Six spin-½ fermions on Haldane's sphere at 2l = 12 with Gaussian repulsion in the n = 1 level, total spin 2

N = 6 spin-½ fermions share the 13 orbitals of one Landau level on a sphere, a finite shell with l = 6. That is the value 2l = (5/2) N − 3 of Halperin's singlet ν = 2/5 state. With n_m the number of pairs of angular momentum 2l − m (spin triplets for odd m, singlets otherwise), and Haldane's pseudopotentials V_m as coefficients,
H = 0.597 n₀ + 0.509 n₁ + 0.435 n₂ + 0.372 n₃ + 0.319 n₄ + 0.275 n₅ + 0.239 n₆ + 0.21 n₇ + 0.187 n₈ + 0.17 n₉ + 0.157 n₁₀ + 0.149 n₁₁ + 0.145 n₁₂.
These are the rounded values for exp(−r²/8) in the n = 1 Landau level, with r the chord in magnetic lengths ℓ and radius √5. There is no neutralizing background. Bound the lowest energy E with total spin S = 2.

Bounds are rounded outwards (lower ones down, upper ones up), and the certificate's constant down. Gaps come from the printed numbers.

The 13 numbers n_m ≥ 0 sum to 15, of which S(S + 1)/2 + 3N(N − 2)/8 = 12 are triplets. Spread evenly over the pair states they give 5.291, the mean energy of all 15,015 states with S = S_z = 2. The best S = 2 vector in 831 occupation states (50 ms) gives E ≤ 4.704. Gaps to the upper bound are given as shares of the 0.587 gained below that mean.

Minimizing ⟨H⟩ over mean n_m, under conditions that every state obeys, bounds E from below. The rank-k density multipole has the square G_k = 6 + 2 Σ R_k(m) n_m ≥ 0, where the 6j symbol in R_k(m) = 13(−1)^m{6 6 12−m; 6 6 k} makes it a polynomial in x = (12 − m)(13 − m)/84 − 1: R₁ = x, R₂ = (84 x² + x − 28)/55. The spin density gives G′_k = 18 + 2 (Σ_triplet − 3 Σ_singlet) R_k n_m ≥ 0.
With G₁ alone, the minimum 4.599 has n₃ = 60/17, n₄ = 3 and n₅ = 144/17, where R₁ ≈ 0.071, −0.143, −0.333 and G₁ = 0.
With G₁ and G₂ alone, the minimum 4.679 has n₁ ≈ 3.12, n₅ ≈ 7.83, n₆ = 3 and n₇ ≈ 1.05, where R₂ ≈ 0, −0.345, −0.136, 0.110 and G₁ = G₂ = 0.
Each row gives the bound, and the multipole that its minimum violates most (relative to its constant term), both from unrounded n_m.
conditions | E ≥ | gap | worst multipole | time
G_k, k ≤ 1 | 4.599 | 18% | G₂ = −6.3 | <1 ms
G_k, k ≤ 2 | 4.679 | 4.3% | G₅ = −2.8 | <1 ms
G_k, k ≤ 3 | 4.679 | 4.3% | G₅ = −2.8 | <1 ms
G_k, k ≤ 4 | 4.679 | 4.3% | G₅ = −2.8 | 1 ms
G_k, k ≤ 5 | 4.679 | 4.3% | all ≥ 0 | 1 ms
all G_k, G′_k | 4.679 | 4.3% | all ≥ 0 | 4 ms
Onsager's choice, subtracting the potential's own multipole expansion, gives 4.674 (gap 5.1%).

A rounded certificate for the full linear program subtracts
0.1244 G₁ + 0.0129 G₂ + 0.0002 G₅
from H, leaving the constant −0.82500 and pair energies ≥ 0.36697. So E ≥ 15·0.36697 − 0.82500 ≥ 4.679. The best trial state's excess of 0.025 over that sits, by unrounded values, in G₂ (87%), G₅ (6%) and n₉ (3%), with the other 4% in smaller terms.

For cubic O, O†O + OO† has no three-body part, so it constrains the n_m too. Its positivity for O = a†a†a† (T1: 30 blocks up to 4×4, 50 ms) leaves the bound as it is. Adding O = a†a†a (T2: 36 blocks up to 13×13, 0.1 s) gives 4.687 (gap 2.9%). In all, 4.687 ≤ E ≤ 4.704, with the lower bound from the run with T2, whose own certificate isn't printed.

The mean n_m for m ≤ 9 at each optimum, and the structure factor from all the unrounded n_m (uncertified):
m | x | spread evenly | linear program | + T1, T2 | best trial
0 | 0.86 | 0.82 | 0 | 0.00 | 0.01
1 | 0.57 | 3.54 | 2.73 | 0.85 | 1.59
2 | 0.31 | 0.69 | 0 | 1.22 | 0.94
3 | 0.07 | 2.92 | 1.47 | 4.97 | 4.52
4 | −0.14 | 0.56 | 0 | 0.82 | 0.16
5 | −0.33 | 2.31 | 5.96 | 2.96 | 2.74
6 | −0.50 | 0.43 | 3.00 | 0.48 | 0.67
7 | −0.64 | 1.69 | 1.84 | 1.71 | 2.08
8 | −0.76 | 0.30 | 0 | 0.20 | 0.85
9 | −0.86 | 1.08 | 0 | 1.00 | 0.98
G_k/6 for k = 1, …, 12, linear program: 0, 0, 2.04, 0.32, 0, 1.36, 1.10, 0.45, 0.48, 0.64, 0.81, 0.96.
+ T1, T2: 0.00, 0.05, 0.90, 1.42, 1.15, 0.88, 0.68, 0.55, 0.65, 0.63, 0.74, 0.74.
Best trial: 0.00, 0.27, 0.98, 0.93, 1.24, 0.82, 0.62, 0.58, 0.57, 0.66, 0.71, 0.92.

The same conditions, spin by spin:
S | E ≥ | E ≤
0 | 4.686 | 4.694
1 | 4.687 | 4.704
2 | 4.687 | 4.704
3 | 4.687 | 4.709
No spin is excluded for the ground state. A Zeeman term −B S_z forces S = 3 when B > 0.022.